Casimir bounds for a Heisenberg magnet on a graph of eight sites and nine bonds

Site i has spin sᵢ and spin vector Sᵢ (ħ = 1). Enclose the lowest eigenvalue E₀ of
  (a) H = S₁·S₂ + S₂·S₃ + S₂·S₄ + S₃·S₅ + S₃·S₆ + S₄·S₆ + S₄·S₇ + S₅·S₈ + S₆·S₈, with spin 3/2 on sites 1, 2, 4, 5, 7 and 8; 1/2 on sites 3 and 6
  (b) H = 2S₁·S₂ + 2S₂·S₃ + 3S₂·S₄ + 3S₃·S₅ + 3S₃·S₆ + 2S₄·S₆ + 2S₄·S₇ + 3S₅·S₈ + 3S₆·S₈, with all spins 3/2
  (c) H = 3S₁·S₂ + 2S₂·S₃ + 3S₂·S₄ + S₃·S₅ + 3S₃·S₆ + 2S₄·S₆ + 3S₄·S₇ + 3S₅·S₈ + S₆·S₈, with all spins 1/2

Bounds are rounded outwards (lower ones down, upper ones up). Percentages come from the rounded numbers as printed.

(a) Giving each term its own lowest eigenvalue, E₀ ≥ −83/4. Larger blocks can do better, and the addition of angular momenta solves some of them.

If the spins of two groups of sites add up to p ≥ q, the scalar product of their spin vectors is at least −q(p + 1). Allowing stars (a site with some of its neighbours), write H as the sum of the left sides in
  S₁·S₂ ≥ −(3/2)·(5/2) = −15/4
  S₃·(S₂ + S₅ + S₆) ≥ −(1/2)·(9/2) = −9/4
  S₄·(S₂ + S₆ + S₇) ≥ −(3/2)·(9/2) = −27/4
  S₈·(S₅ + S₆) ≥ −(3/2)·3 = −9/2
So E₀ ≥ −69/4 = −17.25. Allowing bipartite blocks (two groups with every bond between them) gains nothing.

For an upper bound, take the state with
  S₂ + S₇ (spin 3) and S₁ + S₄ (spin 3) coupled to spin 0, with scalar product −12
  S₃ + S₈ (spin 2) and S₅ + S₆ (spin 2) coupled to spin 0, with scalar product −6
In a group of sites at its largest spin p, Sᵢ acts as sᵢ/p times the group's spin, and an inner bond gives sᵢsⱼ. A bond between separate factors of the state gives ⟨Sᵢᶻ⟩⟨Sⱼᶻ⟩. This gives ⟨H⟩ = −3 − 3 − 9/8 − 3/8 − 3 − 27/8 − 9/8 = −15.

Hence −17.25 ≤ E₀ ≤ −15, a gap of 15% of the trial energy's depth below the spectrum's mean (at 0). Numerically (uncertified) E₀ ≈ −16.0919, so the lower bound has 51% of the slack.

(b) Term by term, E₀ ≥ −345/4.

Allowing stars, write H as the sum of the left sides in
  S₁·S₂ ≥ −15/4
  S₂·(S₁ + S₄) ≥ −(3/2)·4 = −6
  S₃·(S₅ + S₆) ≥ −6
  2S₃·(S₂ + S₅ + S₆) ≥ −2·(3/2)·(11/2) = −33/2
  2S₄·(S₂ + S₆ + S₇) ≥ −33/2
  3S₈·(S₅ + S₆) ≥ −3·(3/2)·4 = −18
The shared terms add up: 1 + 1 = 2 for S₁·S₂; 1 + 2 = 3 for S₂·S₄, S₃·S₅, S₃·S₆. So E₀ ≥ −267/4 = −66.75. Allowing bipartite blocks gains nothing.

For an upper bound, take the state with
  S₂ + S₇ (spin 3) and S₁ + S₄ (spin 3) coupled to spin 0, with scalar product −12
  S₅ + S₆ (spin 3) and S₃ + S₈ (spin 3) coupled to spin 0, with scalar product −12
This gives ⟨H⟩ = 2·(−3) + 3·(−3) + 3·(−3) + 3·(−3) + 2·(−3) + 3·(−3) + 3·(−3) = −57.

Hence −66.75 ≤ E₀ ≤ −57, a gap of 17% of the trial energy's depth below the spectrum's mean (at 0).

(c) Term by term, E₀ ≥ −63/4.

Allowing stars, write H as the sum of the left sides in
  2S₁·S₂ ≥ −2·(1/2)·(3/2) = −3/2
  2S₃·S₆ ≥ −3/2
  S₄·S₇ ≥ −(1/2)·(3/2) = −3/4
  2S₅·S₈ ≥ −3/2
  S₂·(S₁ + S₃ + S₄) ≥ −(1/2)·(5/2) = −5/4
  S₃·(S₂ + S₅ + S₆) ≥ −5/4
  2S₄·(S₂ + S₆ + S₇) ≥ −2·(1/2)·(5/2) = −5/2
  S₈·(S₅ + S₆) ≥ −(1/2)·2 = −1
Here 2 + 1 = 3 for S₁·S₂, S₃·S₆, S₅·S₈; 1 + 2 = 3 for S₄·S₇, S₂·S₄; 1 + 1 = 2 for S₂·S₃. So E₀ ≥ −45/4 = −11.25. Allowing bipartite blocks gains nothing.

For an upper bound, take 3a − b − c, where a = (1,2)(3,6)(4,7)(5,8), b = (1,7)(2,3)(4,6)(5,8), c = (1,6)(2,4)(3,7)(5,8) are products of singlets (↑↓ − ↓↑)/√2. Between two of them, Sᵢ·Sⱼ is −3/4 or 3/4 times the overlap if their bonds link i to j in an odd or even number of steps, and otherwise 0. So
  ⟨a|H|a⟩ = (3/4)(−3 − 3 − 3 − 3) = −9
  ⟨a|b⟩ = −1/4, ⟨a|H|b⟩ = (−3/16)(−3 − 2 − 3 − 3 − 2 − 3 − 3) = 57/16
  ⟨a|c⟩ = −1/4, ⟨a|H|c⟩ = (−3/16)(−3 − 2 − 3 − 3 − 2 − 3 − 3) = 57/16
  ⟨b|H|b⟩ = (3/4)(−2 − 2 − 3) = −21/4
  ⟨b|c⟩ = 1/4, ⟨b|H|c⟩ = (3/16)(−3 − 2 − 3 − 3 − 2 − 3 − 3) = −57/16
  ⟨c|H|c⟩ = (3/4)(−3 − 3) = −9/2
and ⟨H⟩ = [9·(−9) − 6·(57/16) − 6·(57/16) − 21/4 + 2·(−57/16) − 9/2]/[9 − 6·(−1/4) − 6·(−1/4) + 1 + 2·(1/4) + 1] = −1125/116 ≤ −9.6982.

Hence −11.25 ≤ E₀ ≤ −9.6982, a gap of 16% of the trial energy's depth below the spectrum's mean (at 0). Numerically E₀ ≈ −9.8724, so the lower bound has 89% of the slack.